Relaxation rate of a facilitated spin chain with additive rates

In equilibrium the sites of an infinite chain independently hold 0 or 1, with probabilities 1/2 and 1/2. Site i is redrawn at a rate equal to the number of the sets {i − 1, i + 1}, {i − 1, i + 2} and {i + 2, i + 3} that hold only 1's. Bound the generator's gap Δ.

All bounds are rounded outwards (lower ones down, upper ones up). The percentage after “at least” comes from the printed bounds, and is rounded down.

Minus the generator is H = Σhᵢ, where hᵢ = g(1 − average over site i), and the rate g depends on the context, which is written with a dot for that site. A site with 111 on its right is always mobile, so that string can spread to free any site, and only constants are invariant.

On 2 free sites (in parentheses) between fixed ones, the slowest blocks of H are
0(00,01)011 (and 5 more with this spectrum): [[1,−1], [−1,1]]/2, eigenvalues 0, 1
0(00,01,10,11)110: [[1,0,−1,0], [0,1,0,−1], [−1,0,3,−2], [0,−1,−2,3]]/2, characteristic polynomial x(x − 1)(x² − 3x + 1), eigenvalues 0, (3 − √5)/2, 1, (3 + √5)/2
0(00,01,10,11)111: [[2,−1,−1,0], [−1,2,0,−1], [−1,0,4,−3], [0,−1,−3,4]]/2, characteristic polynomial x(x − 1)(x² − 5x + 5), eigenvalues 0, 1, (5 − √5)/2, (5 + √5)/2
1(00,01,10,11)011 (and 2 more with this spectrum): [[1,−1,0,0], [−1,2,0,−1], [0,0,2,−2], [0,−1,−2,3]]/2, characteristic polynomial x(4x³ − 16x² + 17x − 4), eigenvalues 0, 0.329, 1.26, 2.41
1(00,01,10,11)110: [[2,0,−2,0], [0,3,0,−3], [−2,0,4,−2], [0,−3,−2,5]]/2, characteristic polynomial x(x − 4)(2x² − 6x + 3), eigenvalues 0, (3 − √3)/2, (3 + √3)/2, 4
1(01,10,11)010: [[1,0,−1], [0,1,−1], [−1,−1,2]]/2, eigenvalues 0, 1/2, 3/2

On 3 free sites, the slowest blocks of H are
0(001,010,011,100,101,110,111)100 (and 1 more with this spectrum): [[1,0,0,0,−1,0,0], [0,1,−1,0,0,0,0], [0,−1,2,0,0,0,−1], [0,0,0,1,0,−1,0], [−1,0,0,0,3,0,−2], [0,0,0,−1,0,2,−1], [0,0,−1,0,−2,−1,4]]/2, characteristic polynomial x(4x² − 6x + 1)(8x⁴ − 44x³ + 74x² − 44x + 7), eigenvalues 0, (3 − √5)/4, 0.248, 0.815, (3 + √5)/4, …
1(000,001,010,011,100,101,110,111)011: [[1,−1,0,0,0,0,0,0], [−1,2,0,0,0,−1,0,0], [0,0,3,−2,0,0,−1,0], [0,0,−2,4,0,0,0,−2], [0,0,0,0,1,−1,0,0], [0,−1,0,0,−1,3,0,−1], [0,0,−1,0,0,0,3,−2], [0,0,0,−2,0,−1,−2,5]]/2, characteristic polynomial x(16x⁷ − 176x⁶ + 752x⁵ − 1604x⁴ + 1805x³ − 1027x² + 253x − 20), eigenvalues 0, 0.146, 0.338, 1.08, 1.43, …

Upper bounds. A test function Σₓe^(ikx)uₓ gives Δ ≤ f/S, its Dirichlet form over its variance, per site. Below, [w] is 1 where the string w occurs and 0 elsewhere. For u = [000000] at k = 0, f sums probability × rate × |change|² over one direction of each move that contributes: 00000(1→0)011 1/512 × 1/2 × 4; 00000(1→0)111 1/512 × 1/2 × 1; 10000(1→0)011 1/512 × 1/2 × 1. S is the Fourier sum of the covariances at all distances. The best few distinct bounds from each length of string, with k the best multiple of π/2 or π/3 for each u:
u | mean | covariance at distance 0, 1, … | k | S | f | Δ ≤
[0] | 1/2 | 1/4 | 0 | 1/4 | 3/16 | 3/4
[00] | 1/4 | 3/16, 1/16 | 0 | 5/16 | 1/8 | 2/5
[01] | 1/4 | 3/16, −1/16 | π | 5/16 | 3/16 | 3/5
[000] | 1/8 | 7/64, 3/64, 1/64 | 0 | 15/64 | 3/64 | 1/5
[100] | 1/8 | 7/64, −1/64, −1/64 | π/2 | 9/64 | 1/16 | 4/9
[0000] | 1/16 | 15/256, 7/256, 3/256, 1/256 | 0 | 37/256 | 3/128 | 6/37
[00000] | 1/32 | 31/1024, 15/1024, 7/1024, 3/1024, … | 0 | 83/1024 | 3/256 | 12/83
[000000] | 1/64 | 63/4096, 31/4096, 15/4096, 7/4096, … | 0 | 177/4096 | 3/512 | 8/59
Optimizing u on 2, 3, 7, 9 sites (2, 4, 64, 256 parameters, 0.4 s) gives Δ ≤ 0.399, 0.182, 0.0787, 0.0651 at k = 0.

Lower bounds. Let εₘ be the least nonzero level of m consecutive terms with the worst fixed boundary. Terms more than 3 apart commute, so their products are ≥ 0, and ‖h‖ ≤ 3. Squaring the block and adding its translates, as Knabe did, then gives Δ ≥ (mεₘ − 3² × 3)/(m − 3), which no length below makes positive. More flexibly, a semidefinite program makes Σᵢⱼhᵢhⱼ/(m − |i − j|) − γΣhᵢ/m + Y⊗1 − 1⊗Y ≥ 0 on the block, where Y acts on the excited states of m − 1 terms, within each class of strings that they connect. Over all translates Y cancels and only distant products are missing, so H² ≥ γH and Δ ≥ γ.
m | largest matrix | εₘ ≥ | that boundary | unknowns in Y | γ | seconds
4 | 16 | 0.0870 | 0…011 | 267 | fails (≈ −0.40) | 0.1
5 | 32 | 0.0740 | 0…011 | 1239 | fails (≈ −0.15) | 0.7
6 | 64 | 0.1051 | 0…110 | 5192 | fails (≈ −0.0054) | 27
7 | 128 | 0.0917 | 0…110 | – | not run | 0.1
8 | 256 | 0.0806 | 0…110 | – | not run | 0.5

So Δ ≤ 0.0651, and none of these lower bounds is positive. The level ε₈ exceeds Δ by at least 23%.